Lowest level of a polyomino of 13 squares with free and hard walls

· · · A ·
· · B C D
E F G H ·
I J K L ·
· · · M ·

In the union of these 13 unit squares, a particle has the energy ∫|∇ψ|² + ∮αψ², so that ∂ψ/∂n + αψ = 0 on the boundary. Here α = ∞ (hard, ψ = 0) along the bottom of IJK, the right of A and the right of D; and α = 0 (free, or Neumann) on every other wall. Bound the lowest eigenvalue λ, in the continuum. How does λ respond to a change of one wall?

Bounds are rounded outwards (lower ones down, upper ones up). Gaps come from the printed bounds.

Along a straight run of squares, the energy per unit probability is at least the lowest level of an interval with the same length and end coefficients.

direction | runs | length | α at the ends | level ≥
along x | A | 1 | 0, ∞ | 2.467
along x | BCD | 3 | 0, ∞ | 0.274
along x | EFGH, IJKL | 4 | 0, 0 | 0
along x | M | 1 | 0, 0 | 0
along y | ACHLM | 5 | 0, 0 | 0
along y | BGK | 3 | 0, ∞ | 0.274
along y | D | 1 | 0, 0 | 0
along y | EI, FJ | 2 | 0, ∞ | 0.616

No square's two runs are cheaper than H's, so slicing gives only λ ≥ 0.

From above, try a piecewise bilinear ψ with these corner values:

 ·  ·  ·  4  0  ·
 ·  · 20 12  0  0
19 19 19 16 10  0
14 13 13 13 12  ·
 0  0  0  0  9  ·
 ·  ·  ·  7  6  ·

Summed over A to M, ∫|∇ψ|² = (544 + 220 + 816 + 400 + 184 + 216 + 144 + 100 + 1096 + 1014 + 1014 + 580 + 220)/6 = 3274/3 and ∫ψ² = (832 + 10204 + 3648 + 400 + 9598 + 9324 + 8442 + 5896 + 2188 + 2028 + 2028 + 2866 + 1174)/36 = 14657/9. So λ ≤ 9822/14657 ≤ 0.6702.

Hersch's method gives each shared edge its own number p, and adds p∫ψ² over that edge to the energy on one side and −p∫ψ² on the other, which changes nothing in total. Each square then separates into intervals with these Robin coefficients at their ends (α at walls), and λ is at least the lowest square's level. The table gives each interval's two coefficients and its ground state, with rounded constants and coordinates measured within the square, and adds up the exact levels, each rounded down.

square | x ends: ground state | y ends: ground state | level ≥
A | (0, ∞): cos(πx/2) | (−1.3, 0): cosh(1.45(1−y)) | 2.467 − 2.106 = 0.361
B | (0, 0.4): cos(0.593x) | (0, 0): 1 | 0.351
C | (−0.4, 0.8): sin(0.266(1−x) + 0.32) | (−0.4, 1.3): sin(0.539(1−y) + 0.39) | 0.070 + 0.290 = 0.360
D | (−0.8, ∞): sin(0.759(1−x)) | (0, 0): 1 | 0.576
E | (0, −0.2): cosh(0.463x) | (0.8, 0): cos(0.791(1−y)) | −0.215 + 0.625 = 0.410
F | (0.2, −0.3): cosh(0.407x + 0.54) | (0.7, 0): cos(0.751(1−y)) | −0.166 + 0.563 = 0.397
G | (0.3, −0.1): cos(0.399x − 0.64) | (0.2, 0): cos(0.433(1−y)) | 0.159 + 0.187 = 0.346
H | (0.1, 0): cos(0.311(1−x)) | (0, 0.4): cos(0.593y) | 0.096 + 0.351 = 0.447
I | (0, −0.2): cosh(0.463x) | (∞, −0.8): sin(0.759y) | −0.215 + 0.576 = 0.361
J | (0.2, −0.4): cosh(0.547x + 0.38) | (∞, −0.7): sin(0.921y) | −0.300 + 0.847 = 0.547
K | (0.4, −1.2): cosh(1.30x + 0.32) | (∞, −0.2): sin(1.43y) | −1.687 + 2.050 = 0.363
L | (1.2, 0): cos(0.918(1−x)) | (−0.4, 0): cosh(0.678(1−y)) | 0.842 − 0.460 = 0.382
M | (0, 0): 1 | (0, 0.4): cos(0.593y) | 0.351

Hence λ ≥ 0.346, set by G. Subdividing tightens this. Each row below uses the optimal p on its grid for the lower bound, and Rayleigh–Ritz with piecewise biquadratic functions for the upper one. Graded parts grow as 1:3:5:… from both ends.

parts per side | numbers p | functions | lower | upper | gap/upper | time
1 | 16 | 60 | 0.379 | 0.579 | 35% | 8 ms
2 equal | 84 | 226 | 0.431 | 0.559 | 23% | 20 ms
4 graded | 376 | 870 | 0.480 | 0.537 | 11% | 60 ms
8 graded | 1584 | 3406 | 0.504 | 0.529 | 4.7% | 0.2 s
16 graded | 6496 | 13470 | 0.5150 | 0.5246 | 1.8% | 0.9 s

With a single wall changed, the same two methods give these enclosures of λ, for seven of the 14 walls.

wall | α | lower | upper
right of A | ∞ → 0 | 0.3389 | 0.3435
right of D | ∞ → 0 | 0.439 | 0.457
bottom of IJK | ∞ → 0 | 0.07390 | 0.07450
top of D | 0 → ∞ | 0.526 | 0.539
left of B | 0 → ∞ | 0.677 | 0.709
top of EF | 0 → ∞ | 0.655 | 0.689
left of A | 0 → ∞ | 0.563 | 0.584